Ground-state bootstrap of an anharmonic well in a magnetic field

A spinless particle of unit mass and charge moves in ℝ², with ħ = 1, in a uniform field B = 2 across the plane. H = ½(p − A)² + V, with A = ½B(−y, x) and
  V = 0.5x² + 0.25x⁴ − 2y² + y⁴ + 0.5x²y − 0.5x²y² − 0.25y.
Bound the ground energy E₀ on both sides.

Bounds, including those on V and trial energies, are rounded outwards (lower ones down, upper ones up). Widths, growth factors and percentages come from the printed numbers, and keep two significant digits.

Expanded,
  H = 0.5p_x² + 0.5p_y² − xp_y + yp_x + 0.25x⁴ − 0.5x²y² + y⁴ + 0.5x²y + x² − 1.5y² − 0.25y.
Means are averaged over the symmetry x → −x with complex conjugation. The equations of motion are
  i[H, x] = p_x + y
  i[H, y] = p_y − x
  i[H, p_x] = p_y − x³ + xy² − xy − 2x
  i[H, p_y] = −p_x + x²y − 4y³ − 0.5x² + 3y + 0.25
and stationarity gives
  O = x: ⟨p_x⟩ + ⟨y⟩ = 0
  O = p_y: −⟨p_x⟩ + ⟨x²y⟩ − 4⟨y³⟩ − 0.5⟨x²⟩ + 3⟨y⟩ + 0.25 = 0
  O = xy: ⟨xp_y⟩ + ⟨yp_x⟩ − ⟨x²⟩ + ⟨y²⟩ = 0
  O = xp_x: ⟨p_x²⟩ + ⟨xp_y⟩ + ⟨yp_x⟩ − ⟨x⁴⟩ + ⟨x²y²⟩ − ⟨x²y⟩ − 2⟨x²⟩ = 0
  O = yp_y: ⟨p_y²⟩ − ⟨xp_y⟩ − ⟨yp_x⟩ + ⟨x²y²⟩ − 4⟨y⁴⟩ − 0.5⟨x²y⟩ + 3⟨y²⟩ + 0.25⟨y⟩ = 0
No operator lowers the ground energy, so ⟨O†[H, O]⟩ ≥ 0:
  O = x − iy: −⟨xp_y⟩ + ⟨yp_x⟩ + ⟨x²⟩ + ⟨y²⟩ + 1 ≥ 0
  O = p_x + ip_y: −⟨p_x²⟩ − ⟨p_y²⟩ + ⟨x³p_y⟩ + ⟨x²yp_x⟩ − ⟨xy²p_y⟩ − 4⟨y³p_x⟩ − 0.5⟨x²p_x⟩ + ⟨xyp_y⟩ + 2⟨xp_y⟩ + 3⟨yp_x⟩ + 0.25⟨p_x⟩ + ⟨x²⟩ + 5.5⟨y²⟩ + 0.5⟨y⟩ − 0.5 ≥ 0
  O = p_x − ip_y: ⟨p_x²⟩ + ⟨p_y²⟩ − ⟨x³p_y⟩ − ⟨x²yp_x⟩ + ⟨xy²p_y⟩ + 4⟨y³p_x⟩ + 0.5⟨x²p_x⟩ − ⟨xyp_y⟩ − 2⟨xp_y⟩ − 3⟨yp_x⟩ − 0.25⟨p_x⟩ + ⟨x²⟩ + 5.5⟨y²⟩ + 0.5⟨y⟩ − 0.5 ≥ 0
  O = p_x − ix: −⟨p_x²⟩ + ⟨xp_y⟩ − ⟨yp_x⟩ − ⟨x⁴⟩ + ⟨x²y²⟩ − ⟨x²y⟩ − 0.5⟨x²⟩ − 0.5⟨y²⟩ + 0.5⟨y⟩ + 1.5 ≥ 0
  O = p_y − iy: −⟨p_y²⟩ + ⟨xp_y⟩ − ⟨yp_x⟩ + ⟨x²y²⟩ − 4⟨y⁴⟩ − 0.5⟨x²y⟩ − 0.5⟨x²⟩ + 9⟨y²⟩ + 0.25⟨y⟩ − 1 ≥ 0
Products of x and p are Weyl-ordered.

The lowest Landau level and V ≥ −1.254, which a sum of squares proves, give E₀ ≥ −0.254. With mixed moments, H equals −0.3 + v†Gv, where the positive pivots of G's Gaussian elimination show that it is a sum of squares:
  v = (ip_y, p_x, y², x², y, ix, 1), G = [0.5, 0.416, −0.016, 0.167, 0.638, −0.5, −0.073; 0.416, 0.5, 0, 0, 0.5, −0.549, 0; −0.016, 0, 1, −0.25, 0, 0.005, −1.17; 0.167, 0, −0.25, 0.25, 0.25, −0.046, 0.187; 0.638, 0.5, 0, 0.25, 0.84, −0.61, −0.141; −0.5, −0.549, 0.005, −0.046, −0.61, 0.626, 0.02; −0.073, 0, −1.17, 0.187, −0.141, 0.02, 1.487], pivots ≈ 0.50, 0.15, 1.0, 0.015, 0.0048, 0.011, 0.059
So E₀ ≥ −0.3.

By themselves, squares O†O with O above weight 2 add nothing, since their leading terms can't cancel. They count in the rows that impose both ⟨O†O⟩ ≥ 0 and ⟨O†[H, O]⟩ ≥ 0. The weights are 1 for x and y and 2 for each momentum. The table has the least and greatest ⟨H⟩ that the constraints allow, for all O up to a weight, from exactly checked semidefinite duals. The width between them is relative to E₀ − min V ≈ 2.01.

constraints | free moments | lower | upper | width | seconds
squares only | 16 | −0.10 | none | — | 0.02
both, weight 2 | 13 | −0.10 | 1.33 | 0.71 | 0.05
both, weight 3 | 27 | 0.697 | 0.99 | 0.15 | 0.1
both, weight 4 | 43 | 0.7527 | 0.836 | 0.041 | 0.5
both, weight 5 | 70 | 0.754583 | 0.7568 | 0.0011 | 3
both, weight 6 | 99 | 0.75461877 | 0.7546241 | 2.7×10⁻⁶ | 12
both, weight 7 | 143 | 0.75461935 | 0.75461937 | 1.0×10⁻⁸ | 65

A trial state with 46 oscillator states a mode gives E₀ ≤ 0.75461937. With constraints left out at weight 5, each bound's distance from the opposite end of the best interval, [0.75461935, 0.75461937], grows by the factor in brackets:

restriction | lower | upper
momenta appear in no product | 0.60 (×4300) | 1.16 (×190)
no product of two momenta | 0.7524 (×61) | 0.839 (×39)
no O above weight 2 mixes variables | 0.733 (×590) | 0.92 (×76)
⟨O†[H, O]⟩ ≥ 0 only to weight 4, stationarity kept | 0.7527 (×53) | 0.836 (×37)
⟨O†O⟩ only to weight 4 | 0.75410 (×14) | 0.769 (×6.6)

With ⟨H⟩ at most the trial state's energy, the constraints bound other means, beside uncertified values.

mean of | certified at weight 5 | an optimum with squares only
L = xp_y − yp_x | [0.26127, 0.26227] | 1.22
x² + y² | [0.96472, 0.96568] | 2.10
y | [0.1664, 0.1698] | −0.017
x² − y² | [−0.31459, −0.31404] | −0.48
(x² + y²)² | [1.6900, 1.6936] | 5.39

The trial states (x + iy)ᵐ exp(−(x² + y²)/4v) have energies
  m = 0: 0.25/v − 0.5v + 3.25v² ≤ 0.936 at v = 0.37
  m = 1: 0.5/v − 1 − v + 9.75v² ≤ 1.240 at v = 0.31
At B = 0, weight 5 and a trial state put the ground energy in [0.345450, 0.345474], so the diamagnetic shift is in [0.4091453, 0.4091694]. Keeping the zero-field state adds B²⟨x² + y²⟩/8 ≈ 0.567, which is 39% above the shift's upper bound. In other fields, at weight 5:

B | E₀ | ⟨xp_y − yp_x⟩
1 | [0.45957, 0.46056] | [0.0986, 0.1002]
3 | [1.124, 1.144] | [0.69, 0.83]
4 | [1.50, 1.62] | [1.31, 2.01]